Two electrons in FH₃¹⁰⁺, with neighbouring nuclei 0.4 bohr apart

Nuclei of charges 9, 1, 1 and 1 are fixed with the last three 0.4 bohr from the first, along x, −x and y. In atomic units and in the continuum, an electron has h = −∇²/2 − Σ Zₖ/rₖ. Bound the lowest level E of H = h₁ + h₂ + 1/r₁₂.

Final and intermediate bounds are rounded outwards (lower ones down, upper ones up). Gaps come from the printed bounds.

1. The united atom. Sharing the kinetic energy and the repulsion as 3/4, 1/12, 1/12, 1/12 makes H an average of ions of charge 12. Their bare ground state has ⟨r₁₂⟩ = 35/192, so Bazley's projection gives E ≥ −144 + min(192/35, 54) = −4848/35 ≥ −138.52.

2. The two lowest levels e₁ and e₂ of h. With K = (κ² − ∇²)/2, each 1/rₖ is K/κ on e^(−κrₖ) and at most K/(2κ) on its K-orthogonal complement (Coulomb Sturmians). In K's inner product their normalized overlap is S = (1 + κd)e^(−κd) at distance d. So h's nth level is at least −κ²/2 if Σ Zₖ + λₙ ≤ 2κ, where λₙ is the nth largest eigenvalue of SₖₗZₗ.
At κ = 10.6, S is at most 0.0755 (d = 0.4), 0.0175 (d = 0.4√2) and 0.0020 (d = 0.8), and λ₁ is at most the largest row sum with the weights 1, 0.085, 0.085, 0.085:
nucleus 1: 9 + 0.255·0.0755 ≤ 9.020
nuclei 2 and 3: 1 + (9·0.0755 + 0.085·0.0175 + 0.085·0.0020)/0.085 ≤ 9.014
nucleus 4: 1 + (9·0.0755 + 0.17·0.0175)/0.085 ≤ 9.030
As 12 + 9.030 ≤ 2·10.6, e₁ ≥ −10.6²/2 = −56.18.
At κ = 6.62, S, rounded up by less than 0.001, is 0.259, 0.113 and 0.032, and by interlacing λ₂ is at most the largest absolute row sum after removing nucleus 1:
nuclei 2 and 3: 1 + 0.113 + 0.032 = 1.145
nucleus 4: 1 + 2·0.113 = 1.226
As 12 + 1.226 ≤ 2·6.62, e₂ ≥ −21.92. Without repulsion, E ≥ −2·56.18 = −112.36.

3. Projecting on the unknown orbital. With Δ = e₂ − e₁, the dipole sum rule limits each coordinate's variance in h's ground state to 1/(2Δ), so ⟨r₁₂⟩ ≤ √(3/Δ) for two electrons in it. Bazley's bound 2e₁ + min(√(Δ/3), Δ) rises with both levels, so their lower bounds may stand in.
E ≥ −2·56.18 + min(√(34.26/3), 34.26) ≥ −108.99.

4. A trial state. Put both electrons in e^(−s) at nucleus 1, with s = 8.7r. Its kinetic energy is (1/2)·8.7², its self-repulsion is (5/8)·8.7, and its potential is 8.7·v(s), with v = 1/s − (1/s + 1)e^(−2s).
Charge 9 at the centre: v = 1.
Charge 3 at distance 0.4: s = 3.48 and v ≥ 0.28613.
So E ≤ 8.7² − 17.4·(9 + 3·0.28613) + (5/8)·8.7 ≤ −90.40.

Result: −108.99 ≤ E ≤ −90.40. Relative to the trial state's total binding, 90.40, the gaps are 53.2% (united atom), 24.3% (no repulsion) and 20.6% (sum rule). A Gaussian basis gives e₁ ≈ −47.99 and e₂ ≈ −16.90 (uncertified), with which step 3 would give −92.76. Every triplet lies above −56.18 − 21.92 = −78.1, so at least 12.3 above E.

Second case. Nuclei of charges 9, 1, 1 and 1 are fixed with the last three 0.6 bohr from the first, along x, −x and y.

1. The united atom. As in the last case.

2. The two lowest levels e₁ and e₂ of h.
At κ = 10.7, S is at most 0.0121 (d = 0.6), 0.0012 (d = 0.6√2) and 0.0001 (d = 1.2), and λ₁ is at most the largest row sum with the weights 1, 0.014, 0.014, 0.014:
nucleus 1: 9 + 0.042·0.0121 ≤ 9.001
nuclei 2 and 3: 1 + (9·0.0121 + 0.014·0.0012 + 0.014·0.0001)/0.014 ≤ 8.780
nucleus 4: 1 + (9·0.0121 + 0.028·0.0012)/0.014 ≤ 8.781
As 12 + 9.001 ≤ 2·10.7, e₁ ≥ −10.7²/2 ≥ −57.25.
At κ = 6.53, S, rounded up by less than 0.001, is 0.098, 0.026 and 0.004, and by interlacing λ₂ is at most the largest absolute row sum after removing nucleus 1:
nuclei 2 and 3: 1 + 0.026 + 0.004 = 1.03
nucleus 4: 1 + 2·0.026 = 1.052
As 12 + 1.052 ≤ 2·6.53, e₂ ≥ −21.33. Without repulsion, E ≥ −2·57.25 = −114.5.

3. Projecting on the unknown orbital.
E ≥ −2·57.25 + min(√(35.92/3), 35.92) ≥ −111.04.

4. A trial state. Put both electrons in e^(−s) at nucleus 1, with s = 8.7r. Its kinetic energy is (1/2)·8.7², its self-repulsion is (5/8)·8.7, and its potential is 8.7·v(s), with v = 1/s − (1/s + 1)e^(−2s).
Charge 9 at the centre: v = 1.
Charge 3 at distance 0.6: s = 5.22 and v ≥ 0.19153.
So E ≤ 8.7² − 17.4·(9 + 3·0.19153) + (5/8)·8.7 ≤ −85.47.

Result: −111.04 ≤ E ≤ −85.47. Relative to the trial state's total binding, 85.47, the gaps are 62.1% (united atom), 34.0% (no repulsion) and 29.9% (sum rule). A Gaussian basis gives e₁ ≈ −45.50 and e₂ ≈ −15.35 (uncertified), with which step 3 would give −87.83. Every triplet lies above −57.25 − 21.33 = −78.58, so at least 6.89 above E.

Third case. Nuclei of charges 9, 1, 1 and 1 are fixed with the last three 0.8 bohr from the first, along x, −x and y.

1. The united atom. As in the last case.

2. The two lowest levels e₁ and e₂ of h.
At κ = 10.6, S is at most 0.0020 (d = 0.8), 0.0001 (d = 0.8√2) and 0.0001 (d = 1.6), and λ₁ is at most the largest row sum with the weights 1, 0.01, 0.01, 0.01:
nucleus 1: 9 + 0.03·0.0020 ≤ 9.001
nuclei 2 and 3: 1 + (9·0.0020 + 0.01·0.0001 + 0.01·0.0001)/0.01 ≤ 2.801
nucleus 4: 1 + (9·0.0020 + 0.02·0.0001)/0.01 ≤ 2.801
As 12 + 9.001 ≤ 2·10.6, e₁ ≥ −10.6²/2 = −56.18.
At κ = 6.51, S, rounded up by less than 0.001, is 0.034, 0.006 and 0.001, and by interlacing λ₂ is at most the largest absolute row sum after removing nucleus 1:
nuclei 2 and 3: 1 + 0.006 + 0.001 = 1.007
nucleus 4: 1 + 2·0.006 = 1.012
As 12 + 1.012 ≤ 2·6.51, e₂ ≥ −21.20. Without repulsion, E ≥ −2·56.18 = −112.36.

3. Projecting on the unknown orbital.
E ≥ −2·56.18 + min(√(34.98/3), 34.98) ≥ −108.95.

4. A trial state. Put both electrons in e^(−s) at nucleus 1, with s = 8.7r. Its kinetic energy is (1/2)·8.7², its self-repulsion is (5/8)·8.7, and its potential is 8.7·v(s), with v = 1/s − (1/s + 1)e^(−2s).
Charge 9 at the centre: v = 1.
Charge 3 at distance 0.8: s = 6.96 and v ≥ 0.14367.
So E ≤ 8.7² − 17.4·(9 + 3·0.14367) + (5/8)·8.7 ≤ −82.97.

Result: −108.95 ≤ E ≤ −82.97. Relative to the trial state's total binding, 82.97, the gaps are 67.0% (united atom), 35.4% (no repulsion) and 31.3% (sum rule). A Gaussian basis gives e₁ ≈ −44.25 and e₂ ≈ −14.26 (uncertified), with which step 3 would give −85.34. Every triplet lies above −56.18 − 21.20 = −77.38, so at least 5.59 above E.